The best order of 5 unequal ions in a linear harmonic trap

5 classical particles move on the x axis: 1 of kind A (charge q = 1, trap energy 0.5x²), 2 of kind B (charge q = 2, trap energy x²) and 2 of kind C (charge q = 4, trap energy 2x²). A pair at distance r adds qq′/r. Find the order in the ground state, and enclose its energy E₀.

Bounds, including the cost of other orders, are rounded outwards (lower ones down, upper ones up), and the closest rival's energy down and its slack up. Percentages come from the printed bounds.

Clusters first. Write each trap energy as kx²/2. The k total 13, so Lagrange's identity bounds the trap energy below by Σ_pairs kk′r²/26, and each pair can be minimized alone.
pair | number | energy | best r | minimum
AB | 2 | (1/13)r² + 2/r | 2.351 | 1.2759
AC | 2 | (2/13)r² + 4/r | 2.351 | 2.5517
BB | 1 | (2/13)r² + 4/r | 2.351 | 2.5517
BC | 4 | (4/13)r² + 8/r | 2.351 | 5.1035
CC | 1 | (8/13)r² + 16/r | 2.351 | 10.2070
So E₀ ≥ 40.82. The sum of a triple's three such pair energies has the minimum (certified as below) ABB 5.607 (×1), ACB 9.557 (×4), ACC 16.402 (×1), BCB 13.910 (×2), BCC 22.429 (×2). Each pair lies in 3 triples, and dividing the total by 3 gives E₀ ≥ 44.30. The 5 clusters of 4, divided by 3, give 47.17.

In a fixed order each pair energy is convex in x′ − x, so it lies above its tangent at trial positions, a constant force qq′/r². The particles then decouple. With G the net force on one from the others, minimizing kx²/2 − Gx gives E ≥ E_trial − Σ (kx − G)²/(2k) for that whole order. Take ABCCB at −2.92, −1.89, −0.56, 1, 2.46. For each later particle, a row gives the distance, the pair energy and the force on that particle.
A₁ | 1.03, 1.94175, 1.885 | 2.36, 1.69492, 0.718 | 3.92, 1.02041, 0.26 | 5.38, 0.37175, 0.069
B₂ | 1.33, 6.01504, 4.523 | 2.89, 2.76817, 0.958 | 4.35, 0.91954, 0.211
C₃ | 1.56, 10.25641, 6.575 | 3.02, 2.64901, 0.877
C₄ | 1.46, 5.47945, 3.753
particle | G | kx | slack
A₁ | −2.932 | −2.92 | 7.2×10⁻⁵
B₂ | −3.807 | −3.78 | 0.00018
C₃ | −2.211 | −2.24 | 0.00011
C₄ | 4.04 | 4 | 0.00020
B₅ | 4.91 | 4.92 | 2.5×10⁻⁵
The rows' pair energies sum to 5.02883 + 9.70275 + 12.90542 + 5.47945, and the trap adds 16.51410. The minimum for ABCCB is therefore in [49.6299, 49.6306].

trial for ABCCB | lower | upper | gap/E₀
equal spacing 1.3 from −3, matched to the equilibrium | 45.9 | 50.5 | 9.3%
equilibrium rounded to 0.1 | 49.52 | 49.66 | 0.28%
equilibrium rounded to 0.01 | 49.62994 | 49.63054 | 0.0012%
equilibrium rounded to 0.001 | 49.630335 | 49.630403 | 0.00014%
Measured from the final upper bound, the cluster bounds leave 18%, 11% and 5.0%.

The closest rival, ACCBB, taken at −2.8, −1.43, 0.15, 1.42, 2.55, has the unbalanced forces 0.027, −0.048, −0.08, 0.085, −0.004, so it can't go below its energy less its slack, 49.813 − 0.004 = 49.809. Certifying all 16 orders (up to reflection) at their equilibria, in interval arithmetic, took 0.02 s.
rank | order | spacings | E, at least
1 | ABCCB | 1.03, 1.33, 1.56, 1.46 | 49.630394
2 | ACCBB | 1.36, 1.58, 1.28, 1.13 | 49.812
3 | BACCB | 0.92, 1.10, 1.56, 1.46 | 49.884
4 | ACBCB | 1.35, 1.26, 1.24, 1.45 | 49.989
5 | BCACB | 1.44, 1.04, 1.04, 1.44 | 50.087
6 | ABCBC | 1.03, 1.32, 1.24, 1.31 | 50.312
7 | ABBCC | 1.01, 1.02, 1.24, 1.63 | 50.342
8 | BBCAC | 1.12, 1.27, 1.05, 1.10 | 50.562
9 | BACBC | 0.91, 1.09, 1.24, 1.31 | 50.571
10 | BABCC | 0.89, 0.81, 1.23, 1.63 | 50.64
11 | BBACC | 1.10, 0.79, 1.01, 1.62 | 50.71
12 | ACBBC | 1.35, 1.24, 0.95, 1.29 | 50.75
13 | BCBAC | 1.44, 1.22, 0.78, 1.06 | 50.85
14 | BCABC | 1.43, 1.01, 0.77, 1.28 | 50.88
15 | CABBC | 1.05, 0.76, 0.93, 1.28 | 51.65
16 | CBABC | 1.27, 0.74, 0.74, 1.27 | 51.74
The first equilibrium's energy is at most 49.630395. So 49.630394 ≤ E₀ ≤ 49.630395, and the ground state is ABCCB. Any inequivalent order costs at least 0.18 more, about 0.36% of E₀.